A ladder of bounds on the lowest ¹Σ⁺, ³Σ⁺ and ³Π levels of Li₃He⁹⁺ (line with spacings R, 2R and R, R = 1 bohr)

Two electrons move in the continuum around fixed nuclei: Li(1), Li(2), Li(3) and He lie on a line in that order, with spacings R, 2R and R, where R = 1. In atomic units Ĥ = h₁ + h₂ + 1/r₁₂, with h = −∇²/2 − 3/r_Li(1) − 3/r_Li(2) − 3/r_Li(3) − 2/r_He. Energies omit the nuclear repulsion, 6/1 + 9/1 + 9/2 + 6/3 + 9/3 + 6/4 = 26. The point group is C∞v, of whose rotations about the z axis only multiples of 45° are used to sort the states. In each of the sectors ¹Σ⁺ (totally symmetric), ³Σ⁺ and ³Π (transforming like x), the levels are E₀ ≤ E₁ ≤ …, with each multiplet counted once. Enclose E₀.

Bounds are rounded outwards (lower ones and ρ down, upper ones up). Percentage gaps come from the printed numbers.

The simplest bound unites the centres. With the hydrogen-like g_A = −∇²/2 − 11/r_A, h = (3/11)g_Li(1) + (3/11)g_Li(2) + (3/11)g_Li(3) + (2/11)g_He, so dropping the repulsion and filling each g's shells gives at least −121 for singlets (1s²) and −75.625 for triplets (1s 2s). The states of h below −2.96 are counted by the eigenvalues above 1 of its Birman–Schwinger kernel. Expanding that in 2024 Sturmians, with a bound on the rest, shows that eigenvalue number 24 is at most 0.998, so there are only 23: 9×σ + 5×π + 2×δ. Gaussian orbitals |i⟩ approximate those, and 6×σ + 3×π more allow for correlation. Bounds on their residuals prove h ≥ Σ eᵢ|i⟩⟨i| − 2.96(1 − P), where P projects on all 35. These are the main ones used below, with their radius about the centre of charge, their mean inverse distance from each kind of centre (which shows where they sit) and their e:

orbital | √⟨r²⟩ | ⟨1/r_Li(1)⟩ | ⟨1/r_Li(2)⟩ | ⟨1/r_Li(3)⟩ | ⟨1/r_He⟩ | e
1σ | 1.31 | 1.71 | 2.48 | 0.44 | 0.30 | −10.154
2σ | 1.38 | 0.34 | 0.49 | 2.95 | 1.11 | −9.089
3σ | 1.61 | 2.47 | 1.79 | 0.42 | 0.29 | −8.254
4σ | 2.00 | 0.32 | 0.47 | 1.16 | 1.99 | −6.133
1π | 1.5 | 0.84 | 1.03 | 0.49 | 0.34 | −5.346
2π | 1.8 | 0.45 | 0.54 | 0.93 | 0.69 | −4.753
3π | 2.0 | 0.66 | 0.64 | 0.57 | 0.51 | −3.855

¹Σ⁺ has 15·16/2 (σ⊗σ) + 8·9/2 (π⊗π) + 2·3/2 (δ⊗δ) = 159 configurations. ³Σ⁺ has 15·14/2 (σ⊗σ) + 8·7/2 (π⊗π) + 2·1/2 (δ⊗δ) = 134 configurations. ³Π has 15·8 (σ⊗π) + 8·2 (π⊗δ) = 136 configurations. Without repulsion a configuration has its bare energy, the sum of its e. A state with an electron outside P is only known to lie above −10.154 − 2.96 = −13.114, a ceiling on every bound from these orbitals. Bazley's projection restores part of the repulsion: by Cauchy–Schwarz, 1/r₁₂ is at least the operator that is (Q r₁₂ Q)⁻¹ on a set Q of configurations and 0 elsewhere, so that replacement lowers every level.

Alone in Q, a configuration is lifted by 1/⟨r₁₂⟩, which is less than its true ⟨1/r₁₂⟩, while the others stay at their bare energies. The lowest few are:

sector | configuration | bare | ⟨r₁₂⟩ | bare + 1/⟨r₁₂⟩ | ⟨1/r₁₂⟩
¹Σ⁺ | (1σ)² | −10.154 − 10.154 = −20.308 | 0.8145 | −19.08 | 1.65
¹Σ⁺ | 1σ 2σ | −10.154 − 9.089 = −19.243 | 2.462 | −18.84 | 0.440
¹Σ⁺ | 1σ 3σ | −10.154 − 8.254 = −18.408 | 0.7302 | −17.04 | 1.91
¹Σ⁺ | (2σ)² | −9.089 − 9.089 = −18.178 | 0.7537 | −16.85 | 1.84
³Σ⁺ | 1σ 2σ | −10.154 − 9.089 = −19.243 | 2.473 | −18.84 | 0.431
³Σ⁺ | 1σ 3σ | −10.154 − 8.254 = −18.408 | 1.175 | −17.56 | 0.963
³Σ⁺ | 2σ 3σ | −9.089 − 8.254 = −17.343 | 2.739 | −16.98 | 0.400
³Σ⁺ | 1σ 4σ | −10.154 − 6.133 = −16.287 | 2.970 | −15.95 | 0.388
³Π | 1σ 1π | −10.154 − 5.346 = −15.500 | 1.394 | −14.78 | 0.860
³Π | 1σ 2π | −10.154 − 4.753 = −14.907 | 2.424 | −14.49 | 0.491
³Π | 2σ 1π | −9.089 − 5.346 = −14.435 | 2.410 | −14.02 | 0.467
³Π | 1σ 3π | −10.154 − 3.855 = −14.009 | 2.066 | −13.52 | 0.621

With Q made of all configurations of the lowest orbitals (50 s in all), each sector's first two levels are bounded as follows:

orbitals | size of Q in ¹Σ⁺ | E₀ ≥ | E₁ ≥ | size of Q in ³Σ⁺ | E₀ ≥ | E₁ ≥ | size of Q in ³Π | E₀ ≥ | E₁ ≥
1 | 1 | −19.243 | −19.081 | 0 | −19.243 | −18.408 | 0 | −15.500 | −14.907
2 | 3 | −19.082 | −18.831 | 1 | −18.839 | −18.408 | 0 | −15.500 | −14.907
3 | 6 | −19.022 | −18.820 | 3 | −18.829 | −17.555 | 0 | −15.500 | −14.907
4 | 10 | −19.021 | −18.812 | 6 | −18.823 | −17.552 | 0 | −15.500 | −14.907
7 | 16 | −18.994 | −18.809 | 10 | −18.822 | −17.539 | 5 | −14.907 | −14.776
11 | 31 | −18.978 | −18.806 | 22 | −18.821 | −17.529 | 14 | −14.780 | −14.438
23 | 63 | −18.970 | −18.805 | 47 | −18.820 | −17.520 | 55 | −14.760 | −14.413
28 | 102 | −18.940 | −18.802 | 82 | −18.820 | −17.500 | 84 | −14.755 | −14.405
35 | 159 | −18.905 | −18.791 | 134 | −18.819 | −17.480 | 136 | −14.742 | −14.395

For a normalized ψ of K symmetrized correlated Gaussians, λ = ⟨Ĥ⟩ is an upper bound and r = (Ĥ − λ)ψ is the residual. If λ < ρ ≤ E₁, then (Ĥ − E₀)(Ĥ − ρ) ≥ 0, which gives Temple's E₀ ≥ λ − ‖r‖²/(ρ − λ). Even with half its kinetic energy, h is certified to stay above −18.1. So with T the electrons' kinetic energy and any s > 0, Ĥ + c ≥ (T + s)/2 for c = 36.2 + s/2. Dividing the product by Ĥ + c discounts the residual's short wavelengths, and gives the weighted bound E₀ ≥ λ − μ(ρ + c)/(ρ − λ) for a certified μ ≥ 2⟨r|(T + s)⁻¹|r⟩. Both norms are rounded up far enough to cover the rounding of λ.

In ¹Σ⁺ the bound on E₁, −18.791, is below the best λ, so Lehmann's matrix form of both bounds treats two Ritz functions together, which only needs ρ ≤ E₂. Bazley's bound on that level is −16.974. With ρ = −16.974, s = 10 and c = 41.2, the bounds on E₀ are:

K | λ₀ | λ₁ | unweighted bound | weighted bound | seconds
16 | −18.594 | −18.476 | −40.7 | −21.391 | 1
32 | −18.689 | −18.565 | −32.0 | −19.502 | 2.1
64 | −18.713 | −18.588 | −26.03 | −18.883 | 5.0
128 | −18.718 | −18.591 | −21.46 | −18.736 | 16
256 | −18.7190 | −18.5920 | −19.85 | −18.7209 | 58

³Σ⁺ has ρ = −17.48, s = 10 and c = 41.2:

K | λ | ‖r‖² | μ | Temple's bound | weighted bound | seconds
4 | −18.260 | 46.6 | 0.677 | −78.1 | −38.848 | 0.3
8 | −18.530 | 36.6 | 0.263 | −53.4 | −24.472 | 0.6
16 | −18.647 | 24.5 | 0.0835 | −39.7 | −20.345 | 1.1
32 | −18.682 | 12.7 | 0.0161 | −29.3 | −19.000 | 2.5
64 | −18.6898 | 5.95 | 0.00257 | −23.61 | −18.7402 | 5.9
128 | −18.69088 | 2.49 | 0.000246 | −20.75 | −18.69570 | 17
256 | −18.690977 | 0.861 | 2.39×10⁻⁵ | −19.402 | −18.691446 | 58

In the last row ρ − λ = 1.210977, so the weighted bound subtracts 2.39×10⁻⁵·23.72/1.210977 ≤ 0.000469.

³Π has ρ = −14.395, s = 10 and c = 41.2 (its Gaussians also reach ³Φ, which Bazley's bound puts above −13.114):

K | λ | ‖r‖² | μ | Temple's bound | weighted bound | seconds
4 | −14.319 | 21.4 | 0.249 | no bound | no bound | 0.4
8 | −14.480 | 18.9 | 0.188 | −236.9 | −73.767 | 1
16 | −14.581 | 12.5 | 0.0692 | −81.8 | −24.554 | 2.1
32 | −14.617 | 7.99 | 0.0182 | −50.7 | −16.815 | 4.2
64 | −14.626 | 4.03 | 0.00389 | −32.1 | −15.078 | 9.9
128 | −14.6281 | 1.70 | 0.000720 | −21.93 | −14.7109 | 29
256 | −14.6283 | 0.882 | 0.000198 | −18.41 | −14.6511 | 98

In the last row ρ − λ = 0.2333, so the weighted bound subtracts 0.000198·26.805/0.2333 ≤ 0.0228.

Here are the lower bounds together. In brackets is each one's gap to the best upper bound, relative to the ionization energy (the ion's ground energy, from a separate trial function, less this level's upper bound: −10.062 + 18.719 = 8.657 for ¹Σ⁺, −10.062 + 18.690 = 8.628 for ³Σ⁺, −10.062 + 14.628 = 4.566 for ³Π).

method | ¹Σ⁺ | ³Σ⁺ | ³Π
united centres | −121 (1181%) | −75.625 (660%) | −75.625 (1336%)
bare | −20.308 (18%) | −19.243 (6.4%) | −15.500 (19%)
Bazley, one configuration | −19.243 (6.1%) | −18.839 (1.7%) | −14.907 (6.1%)
Bazley, 35 orbitals | −18.905 (2.1%) | −18.819 (1.5%) | −14.742 (2.5%)
Temple | −19.85 (13%) | −19.402 (8.2%) | −18.41 (83%)
weighted | −18.7209 (0.022%) | −18.691446 (0.0054%) | −14.6511 (0.50%)
E₀ ∈ | [−18.7209, −18.7190] | [−18.691446, −18.690977] | [−14.6511, −14.6283]

³Σ⁺ − ¹Σ⁺ is in [0.027554, 0.029923], and the first row whose bound on ³Σ⁺ proves that order is "weighted". ³Π − ¹Σ⁺ is in [4.0679, 4.0926], and the first row whose bound on ³Π proves that order is "bare". Adding 26 for the centres puts ¹Σ⁺ above 7.279, at least 16.279 above separated ground-state Li²⁺ + Li²⁺ + Li³⁺ + He²⁺ (−9/2 − 9/2 = −9). Adding 26 for the centres puts ³Σ⁺ above 7.308, at least 16.308 above separated ground-state Li²⁺ + Li²⁺ + Li³⁺ + He²⁺. The lowest triplet is ³Σ⁺, as the same methods give ³Π ≥ −14.6511, ³Δ ≥ −13.253 and at least −13.114 in every other sector. The last trial functions have these means, which are not bounds (Σ runs over the electrons, and equivalent centres are averaged):

state | kinetic energy | r₁₂ | 1/r₁₂ | Σ1/r_Li(1) | Σ1/r_Li(2) | Σ1/r_Li(3) | Σ1/r_He
¹Σ⁺ | 8.449 | 2.17 | 0.630 | 2.432 | 3.208 | 2.798 | 1.241
³Σ⁺ | 8.770 | 2.54 | 0.419 | 2.132 | 2.842 | 3.363 | 1.435
³Π | 6.153 | 1.94 | 0.637 | 2.365 | 3.115 | 1.132 | 0.791